Anisotropic two-mode Rabi model: lowest level of a sector

A doublet (σz = ±1, σ₊ = σ₋† = |↑⟩⟨↓|) couples to untruncated oscillators a and b. In units of a's quantum,
H = a†a + b†b + 0.25σz + 0.4(abσ₊ + a†b†σ₋) + 0.2(a†b†σ₊ + abσ₋).
Enclose the lowest energy E among the states that H connects to |0,0,↓⟩ (no quanta in a, none in b).

Bounds are rounded outwards (lower ones down, upper ones up). Gaps, misses and percentage errors come from the printed numbers.

abσ₊ annihilates |0,0,↓⟩, and a†b†σ₊ and a†b†σ₋ alternately generate |0,0,↓⟩, |1,1,↑⟩, |2,2,↓⟩, |3,3,↑⟩, |4,4,↓⟩, …. In this chain d(n) = ⟨n|H|n⟩ and β(n) = ⟨n−1|H|n⟩², counting sites from 0.
|2j,2j,↓⟩: d(2j) = 2j + 2j − 0.25 = 4j − 0.25, β(2j) = 0.16(2j)².
|2j+1,2j+1,↑⟩: d(2j+1) = (2j+1) + (2j+1) + 0.25 = 4j + 2.25, β(2j+1) = 0.04(2j+1)².
Thus d = −0.25, 2.25, 3.75, 6.25, 7.75, 10.25, 11.75, 14.25, … and β = 0, 0.04, 0.64, 0.36, 2.56, 1, 5.76, 1.96, ….

For any weight q > 0, a link can lower the energy by at most qψ(n)² + (β/q)ψ(n−1)², by a completed square. So H ≥ diag R, with R(n) = d(n) − q(n) − β(n+1)/q(n+1) and q(0) = 0. The weights q(2j) = 1.6(2j) and q(2j+1) = 1.6(2j+1) give
R(2j) = 4j − 0.25 − 1.6(2j) − 0.025(2j+1) = 0.75j − 0.275,
R(2j+1) = 4j + 2.25 − 1.6(2j+1) − 0.1(2j+2) = 0.6j + 0.45.
So R = −0.275, 0.45, 0.475, 1.05, 1.225, … and E ≥ R(0) = −0.275.

Now keep sites 0 to 3 exact. Beyond site 3, R(n) ≥ R(4) = 1.225 ≥ x = −0.2671, so there the pivots of H − x, eliminated inwards by p(n) = d(n) − x − β(n+1)/p(n+1), are at least q(n). From q(4) = 6.4, rounding down:
p(3): 6.5171 − 2.56/6.4 → 6.1171
p(2): 4.0171 − 0.36/6.1171 → 3.9582
p(1): 2.5171 − 0.64/3.9582 → 2.3554
p(0): 0.0171 − 0.04/2.3554 → 0.0001
All are positive, so E ≥ −0.2671. The state ψ = (50, −4, 1) has Σψ² = 2517 and Σdψ² = −625 + 36 + 3.75 = −585.25, and the links subtract 2(200√0.04 + 4√0.64) ≥ 86.4, so ⟨H⟩ ≤ (−585.25 − 86.4)/2517 ≤ −0.2668.

The coupling lowers the level by S = d(0) − E ≈ 0.0170. Each row is a separate certificate, whose pivots keep more digits than the worked ones.
last site kept | lower (pivots) | upper (chain cut there) | gap/S | time
1 | −0.2673 | −0.2658 | 0.088 | 3 ms
2 | −0.266988 | −0.266966 | 0.0013 | 3 ms
3 | −0.2669831 | −0.2669819 | 7.1e-5 | 3 ms
4 | −0.266982833 | −0.266982818 | 8.8e-7 | 2 ms

The bound −0.275 misses by 47% of S, of which 67% is ⟨R⟩ − R(0) and 33% the dropped squares. Uncertified, ⟨a†a⟩ ≈ 0.00775, ⟨b†b⟩ ≈ 0.00775 and ⟨σz⟩ ≈ −0.986.

Second-order perturbation theory about site 0 gives −0.25 − 0.04/2.5 ≈ −0.266000, which is too high by 5.8% of S. Fourth order adds (0.04/2.5²)(0.04/2.5 − 0.64/4) ≈ −0.000922, and the sum, −0.266922, is too high by 0.36% of S. Without the odd links (rotating-wave approximation) the lowest level is the unpaired |0,0,↓⟩, at −0.25, which is too high by 100% of S.

With the couplings scaled by λ, new round weights, and the miss and S taken from each row's upper bound:
λ | bound from the least R | E | its miss/S
0.25 | −0.252000 | [−0.251004, −0.251003] | 99%
0.5 | −0.25625 | [−0.25406, −0.25405] | 54%
1.5 | −0.3063 | [−0.2915, −0.2914] | 36%
2 | −0.3500 | [−0.3338, −0.3337] | 19%
3 | −0.6100 | [−0.5730, −0.5729] | 11%